Delsarte–Yudin bounds for 70 axes on ℝP¹³ with the long-range repulsion −r

N = 70 undirected axes in ℝ¹⁴ act as classical particles. Two at an angle θ have the distance r = sin θ. The energy E sums −r over all 2415 pairs, and E₀ is its minimum.

Bounds are rounded outwards (lower ones down, upper ones up). Gaps come from the printed bounds.

With t = cos²θ, a pair has f(t) = −(1 − t)^(1/2). The zonal polynomials of ℝP¹³ are P₁ = (14t − 1)/13, P₂ = (96t² − 32t + 1)/65, P₃ = (528t³ − 360t² + 54t − 1)/221, P₄ = (18304t⁴ − 19712t³ + 6160t² − 560t + 7)/4199, … By the addition theorem, each structure factor S_k = 1 + (1/35) Σ_pairs P_k(t) is a sum of squares. For h = Σ c_k P_k,
E = 2450 c₀ − 35 h(1) + Σ_pairs (f − h) + 35 Σ_(k≥1) c_k S_k,
so E₀ ≥ 2450 c₀ − 35 h(1) if h ≤ f and c₁, c₂, … ≥ 0.

Where should h touch f? The uniform moments are ⟨t^j⟩ = 1/14, 3/224, … If S₁ to S_m vanished, a particle's 69 partners would have Σ t^j = 70⟨t^j⟩ − 1 = 4, −1/16, … up to j = m. Rule m, the Gauss or Radau quadrature for these sums, puts w partners at each root t of a polynomial. As f's derivatives are nonnegative, its Hermite interpolant there is an h ≤ f. Each has c_k ≥ 0, and proves E₀ ≥ 35 Σ w f. The last column is the rule's own 1 + Σ w P_(m+1)(t), which no real configuration can make negative. All entries are calculated from the unrounded t and w.
m | polynomial | t (w) | f(t) | lower bound | S_(m+1)
1 | 69t − 4 | 0.058 (69) | −0.9706 | −2343.955 | 0.43
At m = 2, the rule has a root outside (0, 1). Rule 1 has S₃ = 1.3, S₄ = 0.86, S₅ = 1.1, S₆ = 0.99, S₇ = 1.0, and nothing negative up to k = 12, so by duality those degrees add nothing.

The tangent at t = 0.05 is, to 6 decimals,
h = −0.974679 + 0.512989(t − 0.05)
= −1.000329 + 0.512989t
= −0.963687 + 0.476347 P₁.
Here f − h = (t − 0.05)² f⁽²⁾(ξ)/2 ≥ 0, h(1) = −0.48734 and E₀ ≥ −2343.98.

The best of 684 numerical descents has, numerically, 70 inequivalent sites, with t from 0 to 0.141. Its verified energy gives −2343.955 ≤ E₀ ≤ −2343.700. Random positions average −2323.97, so the correlation energy (the amount that the upper bound saves) is 19.73. Relative to the correlation energy, the gap is 1.3% at degree 1.

Of the remaining gap of 0.255, Σ (f − h) supplies 99.7% (all shares are uncertified, and from unrounded values). Here the trial's pairs are assigned to the relaxed optimum's nearest shell in t:
r | partners, relaxed | partners, trial | share of gap
0.971 | 69.0 | 69 | 99.7%
The S_k supply 0.3%. Forbidding P_k at degree 1 adds the last column to the relative gap. A 0 means zero within the solvers' tolerance.
k | c_k | relaxed S_k | trial S_k | share of gap | loss
1 | 0.478 | 0 | 4.7×10⁻⁵ | 0.3% | 360%

No slack term can exceed the gap, so a ground state has every r ≥ 0.26 (by interval bounds on the last f − h; the trial's least is 0.927) and S₁ ≤ 0.255/(35c₁) ≤ 0.016.